Two-electron density-matrix bounds for the nitromethyl radical (CH₂NO₂), (7e, 7o)

The model geometry is planar C2v, with these bond lengths in Å: C–N 1.42; each N–O 1.22; each C–H 1.08. Angles: O1–N–C 117°, H1–C–N 117°. H is the Coulomb Hamiltonian of 7 electrons in the 7 natural orbitals of a ²B₁ CASSCF/cc-pVDZ solution, with 12 inner orbitals (7 a₁, 1 b₁, 4 b₂) kept full. This finite model is defined by its integrals in double precision, and its lower bounds say nothing about the continuum.

Orbitals (C2v labels; main atomic weights):
1 (a₁): σ(C–H); H 1s 43%, C 2s 39%
2 (b₂): σ(C–H); C 2p 57%, H 1s 41%
3 (a₂): nonbonding π; O 2p 99%
4 (b₁): C 2pπ
5 (b₁): π*(C–N, N–O); O 2p 50%, N 2p 40%
6 (a₁): σ*(C–H); H 1s 54%, C 2s 36%
7 (b₂): σ*(C–H); H 1s 57%, C 2p 39%

The determinant Φ with occupations |2221000⟩ and unpaired spins up lies at −243.0355 hartree. E is H's lowest doublet eigenvalue, in millihartree (mEh) from there, and −E will be called the correlation energy. How closely does each positivity condition bound E, and what does it forbid?

Energy bounds are rounded outwards (lower ones down, upper ones up). The gaps and percentages that follow come from the printed numbers, and are rounded down where marked ≥.

⟨H⟩ is linear in the one- and two-electron density matrices (the moments), so its minimum under conditions that every state obeys is a lower bound, here certified in interval arithmetic. The minimizing moments are called the optimum. With annihilators a, occupations n = a†a and their total N, ⟨B†B⟩ ≥ 0 for any linear combination B of monomials aa (D), a†a† (Q) or a†a (G). For aaa (T1) or a†aa (T2), the three-electron terms cancel in ⟨B†B + BB†⟩ ≥ 0. With S_z = S = 1/2, the sum rules are ⟨X(N↑ − 4)⟩ = ⟨X(N↓ − 3)⟩ = ⟨XS₊⟩ = 0 for X = 1 or a†a. They fix 6 ↑↑, 12 ↑↓ and 3 ↓↓ electron pairs, and 3, 12 and 6 hole pairs. The 483 distinct moments fill blocks of these sizes.
operators | A₁ | A₂ | B₁ | B₂
D, Q, ΔS_z = 0 | 13 | 12 | 12 | 12
D, Q, ΔS_z = ±1 | 3 | 6 | 6 | 6
G, ΔS_z = 0 | 26 | 24 | 24 | 24
G, ΔS_z = ±1 | 13 | 12 | 12 | 12
T1, ΔS_z = ±1/2 | 36 | 39 | 36 | 36
T1, ΔS_z = ±3/2 | 8 | 11 | 8 | 8
T2, ΔS_z = ±1/2 | 122 | 124 | 122 | 122
T2, ΔS_z = ±3/2 | 36 | 39 | 36 | 36

H couples Φ by V = 169 mEh to a function with occupations |2201200⟩ that lies Δ = 725 above it, so those two alone reach about Δ/2 − √(V² + Δ²/4) = −37. Full CI (196 ²B₁ functions) gives a state Ψ with the leading weights |2221000⟩ 0.911, |2201200⟩ 0.052, |2202100⟩ 0.014, |1121011⟩ 0.0067, |1221010⟩ 0.0036, |2021002⟩ 0.0035 and occupations 1.981, 1.979, 1.865, 1.013, 0.122, 0.022, 0.017. Ψ proves E ≤ −86.2675 and is numerically exact, so a lower bound's gap to that is its own slack. Among cheaper upper bounds, CISD (43 functions) gives −82.4, CISDT (116 functions) gives −83.1 and CISDTQ (177 functions) gives −86.229, with excitations counted by orbital occupations.

In the ladder, Pauli caps each spin orbital at one electron. An eigenvalue is the least value of a condition's mean square over B with coefficients of norm 1, and the last column has those below −10⁻⁵ of the next two conditions, at each optimum.
conditions | E ≥ | gap | gap over −E | seconds | eigenvalues
D | −2601 | 2514.7325 | 2915% | 0.1 | Q −2.5, G −8.8
D+Pauli | −1890 | 1803.7325 | 2091% | 0.1 | Q −1.0, G −3.9
DQ | −188.0 | 101.7325 | 118% | 0.1 | G −0.58, T1 −0.16
DG | −91.82 | 5.5525 | 6.4% | 0.2 | Q −0.020, T1 −0.019
DQG | −89.99 | 3.7225 | 4.3% | 0.2 | T1 −0.0073, T2 −0.011
DQG+T1 | −86.795 | 0.5275 | 0.61% | 0.5 | T2 −0.00073
DQG+T2 | −86.3081 | 0.0406 | 0.047% | 3.0 | –
DQG+T1+T2 | −86.3077 | 0.0402 | 0.047% | 2.6 | –

D alone lets orbital 3 [nonbonding π] hold 3.47 electrons, and Pauli closes 28% of the D gap.

The D+Pauli optimum violates Q, for example on orbital 3 [nonbonding π]. For B = a†₃↑a†₃↓, B†B = (1−n₃↑)(1−n₃↓) = 1 − n₃↑ − n₃↓ + n₃↑n₃↓ has the mean 0.068 in Ψ, but −1.000 in that optimum. In all, Q closes 94% of the D+Pauli gap. Imposing this inequality alone gives E ≥ −1587, or 18% of the gain from Q.

The DQ optimum violates G, for example on orbitals 3 [nonbonding π] and 4 [C 2pπ]. For B = a†₄↑a₃↓, B†B = n₃↓(1−n₄↑) = n₃↓ − n₃↓n₄↑ has the mean 0.004 in Ψ, but −0.094 in that optimum. In all, G closes 96% of the DQ gap. Imposing this inequality alone gives E ≥ −185.8, or 2.2% of the gain from G. All of G on these 2 orbitals gives E ≥ −185.6, or 2.4% of that gain.

The DG optimum violates Q, for example on orbitals 2 [σ(C–H)], 3 [nonbonding π] and 5 [π*(C–N, N–O)]. Take B₁ = a†₅↑a†₅↓, B₂ = a†₃↑a†₃↓ and B₃ = a†₂↑a†₂↓.
rounded mean of | Ψ | DG
B₁†B₁ = (1−n₅↑)(1−n₅↓) = 1 − n₅↑ − n₅↓ + n₅↑n₅↓ | 0.931 | 0.925
B₂†B₂ = (1−n₃↑)(1−n₃↓) = 1 − n₃↑ − n₃↓ + n₃↑n₃↓ | 0.068 | 0.061
B₃†B₃ = (1−n₂↑)(1−n₂↓) = 1 − n₂↑ − n₂↓ + n₂↑n₂↓ | 0.006 | 0.006
B₁†B₂ = a₅↓a₅↑a†₃↑a†₃↓ = a†₃↑a†₃↓a₅↓a₅↑ | −0.222 | −0.216
B₁†B₃ = a₅↓a₅↑a†₂↑a†₂↓ = a†₂↑a†₂↓a₅↓a₅↑ | −0.001 | 0.003
B₂†B₃ = a₃↓a₃↑a†₂↑a†₂↓ = a†₂↑a†₂↓a₃↓a₃↑ | 0.000 | −0.021
For B = B₁ + 3B₂ + 4B₃, the last column gives ⟨B†B⟩ = 0.925 + 9×0.061 + 16×0.006 − 6×0.216 + 8×0.003 − 24×0.021 = −0.206, against 0.299 in Ψ. In all, Q closes 33% of the DG gap. Imposing this 3×3 block alone gains next to nothing. All of Q on these 3 orbitals gives E ≥ −91.80, or 1.1% of the gain from Q.

The DQG optimum violates T1, for example on orbitals 2 [σ(C–H)], 4 [C 2pπ], 5 [π*(C–N, N–O)] and 7 [σ*(C–H)]. Take B₁ = a₇↓a₄↓a₂↓ and B₂ = a₇↓a₅↓a₂↓ (braces are anticommutators).
rounded mean of | Ψ | DQG
{B₁†, B₁} = n₂↓n₄↓n₇↓ + (1−n₂↓)(1−n₄↓)(1−n₇↓) = 1 − n₂↓ − n₄↓ − n₇↓ + n₂↓n₄↓ + n₂↓n₇↓ + n₄↓n₇↓ | 0.0033 | 0.0025
{B₂†, B₂} = n₂↓n₅↓n₇↓ + (1−n₂↓)(1−n₅↓)(1−n₇↓) | 0.0038 | −0.0005
{B₁†, B₂} = [n₂↓n₇↓ − (1−n₂↓)(1−n₇↓)]a†₄↓a₅↓ = −(1 − n₂↓ − n₇↓)a†₄↓a₅↓ | 0.0001 | −0.0024
The last column's −0.0005 for B₂ is already impossible, and the cross term makes it worse. For B = B₁ + B₂, ⟨B†B + BB†⟩ = 0.0025 − 0.0005 − 2×0.0024 = −0.0028, against 0.0073 in Ψ. In all, T1 closes 86% of the DQG gap. Imposing this 2×2 block alone gains next to nothing. All of T1 on these 4 orbitals gives E ≥ −89.80, or 5.9% of the gain from T1.

The DQG optimum violates T2, for example on orbitals 1 [σ(C–H)], 4 [C 2pπ] and 5 [π*(C–N, N–O)]. Take B₁ = a†₄↓a₄↑a₁↑ and B₂ = a†₁↓a₅↑a₄↑.
rounded mean of | Ψ | DQG
{B₁†, B₁} = n₁↑n₄↑(1−n₄↓) + (1−n₁↑)(1−n₄↑)n₄↓ = n₄↓ + n₁↑n₄↑ − n₁↑n₄↓ − n₄↑n₄↓ | 0.9730 | 0.9739
{B₂†, B₂} = (1−n₁↓)n₄↑n₅↑ + n₁↓(1−n₄↑)(1−n₅↑) | 0.0014 | 0.0003
{B₁†, B₂} = −[n₄↑ + (1−n₄↑)]a†₁↑a†₁↓a₅↑a₄↓ = −a†₁↑a†₁↓a₅↑a₄↓ | 0.0117 | 0.0529
In the last column the cross term's size exceeds the Cauchy–Schwarz limit √(0.9739×0.0003) = 0.0171. For B = B₁ − 12B₂, ⟨B†B + BB†⟩ = 0.9739 + 144×0.0003 − 24×0.0529 = −0.2525, against 0.8938 in Ψ. In all, T2 closes 99% of the DQG gap. Imposing this 2×2 block alone gains next to nothing. All of T2 on these 3 orbitals gives E ≥ −89.92, or 1.9% of the gain from T2.

The DQG+T1 optimum violates T2, for example on orbitals 1, 2 [σ(C–H)], 4 [C 2pπ], 5 [π*(C–N, N–O)] and 6 [σ*(C–H)]. Take B₁ = a†₄↓a₄↑a₁↑, B₂ = a†₅↓a₄↑a₁↑, B₃ = a†₁↓a₆↑a₁↑ and B₄ = a†₂↓a₆↑a₂↑, with {B₁†, B₄} = {B₂†, B₄} = 0.
rounded mean of | Ψ | DQG+T1
{B₁†, B₁} = n₁↑n₄↑(1−n₄↓) + (1−n₁↑)(1−n₄↑)n₄↓ = n₄↓ + n₁↑n₄↑ − n₁↑n₄↓ − n₄↑n₄↓ | 0.97302 | 0.97227
{B₂†, B₂} = n₁↑n₄↑(1−n₅↓) + (1−n₁↑)(1−n₄↑)n₅↓ | 0.93516 | 0.93541
{B₃†, B₃} = n₁↑(1−n₁↓)n₆↑ + (1−n₁↑)n₁↓(1−n₆↑) | 0.00513 | 0.00486
{B₄†, B₄} = n₂↑(1−n₂↓)n₆↑ + (1−n₂↑)n₂↓(1−n₆↑) | 0.00475 | 0.00481
{B₁†, B₂} = −[n₁↑n₄↑ − (1−n₁↑)(1−n₄↑)]a†₅↓a₄↓ = (1 − n₁↑ − n₄↑)a†₅↓a₄↓ | −0.02754 | −0.02771
{B₁†, B₃} = −[n₁↑ + (1−n₁↑)]a†₁↓a†₄↑a₆↑a₄↓ = −a†₁↓a†₄↑a₆↑a₄↓ | −0.05016 | −0.05115
{B₂†, B₃} = −[n₁↑ + (1−n₁↑)]a†₁↓a†₄↑a₆↑a₅↓ = −a†₁↓a†₄↑a₆↑a₅↓ | 0.01291 | 0.01355
{B₃†, B₄} = [n₆↑ + (1−n₆↑)]a†₁↑a†₂↓a₂↑a₁↓ = a†₁↑a†₂↓a₂↑a₁↓ | −0.00325 | −0.00319
For B = 3B₁ − B₂ + 55B₃ + 36B₄, the last column gives ⟨B†B + BB†⟩ = 9×0.97227 + 0.93541 + 3025×0.00486 + 1296×0.00481 + 6×0.02771 − 330×0.05115 − 110×0.01355 − 3960×0.00319 = −0.21504, against 0.68893 in Ψ. In all, T2 closes 92% of the DQG+T1 gap. Imposing this 4×4 block alone gives E ≥ −86.793, or 0.4% of the gain from T2. All of T2 on these 5 orbitals gives E ≥ −86.769, or 5.3% of that gain.

The optima's moments, here and above, are uncertified. In this selection, n with no arrow counts both spins, and S is an orbital's spin.
rounded mean of | Ψ | DQG+T1+T2 | DQG+T1 | DQG | DQ
n₁ | 1.981 | 1.981 | 1.981 | 1.979 | 1.880
n₂ | 1.979 | 1.979 | 1.979 | 1.980 | 1.880
n₃ | 1.865 | 1.865 | 1.863 | 1.858 | 1.343
n₄ | 1.013 | 1.013 | 1.015 | 1.016 | 1.169
n₅ | 0.122 | 0.122 | 0.123 | 0.126 | 0.488
n₆ | 0.022 | 0.022 | 0.022 | 0.022 | 0.120
n₇ | 0.017 | 0.017 | 0.018 | 0.019 | 0.120
a†₅↑a†₅↓a₃↓a₃↑ | −0.222 | −0.222 | −0.222 | −0.219 | −0.091
a†₇↑a†₇↓a₂↓a₂↑ | −0.061 | −0.061 | −0.062 | −0.071 | −0.181
a†₆↑a†₆↓a₁↓a₁↑ | −0.053 | −0.053 | −0.054 | −0.056 | −0.145
S₆·S₇ | −0.005 | −0.005 | −0.005 | −0.003 | 0.016

So −86.3077 ≤ E ≤ −86.2675. CISD provably holds at least 82.4/89.99 ≥ 91.5% of the correlation energy by DQG, and 82.4/86.3077 ≥ 95.4% by DQG+T1+T2.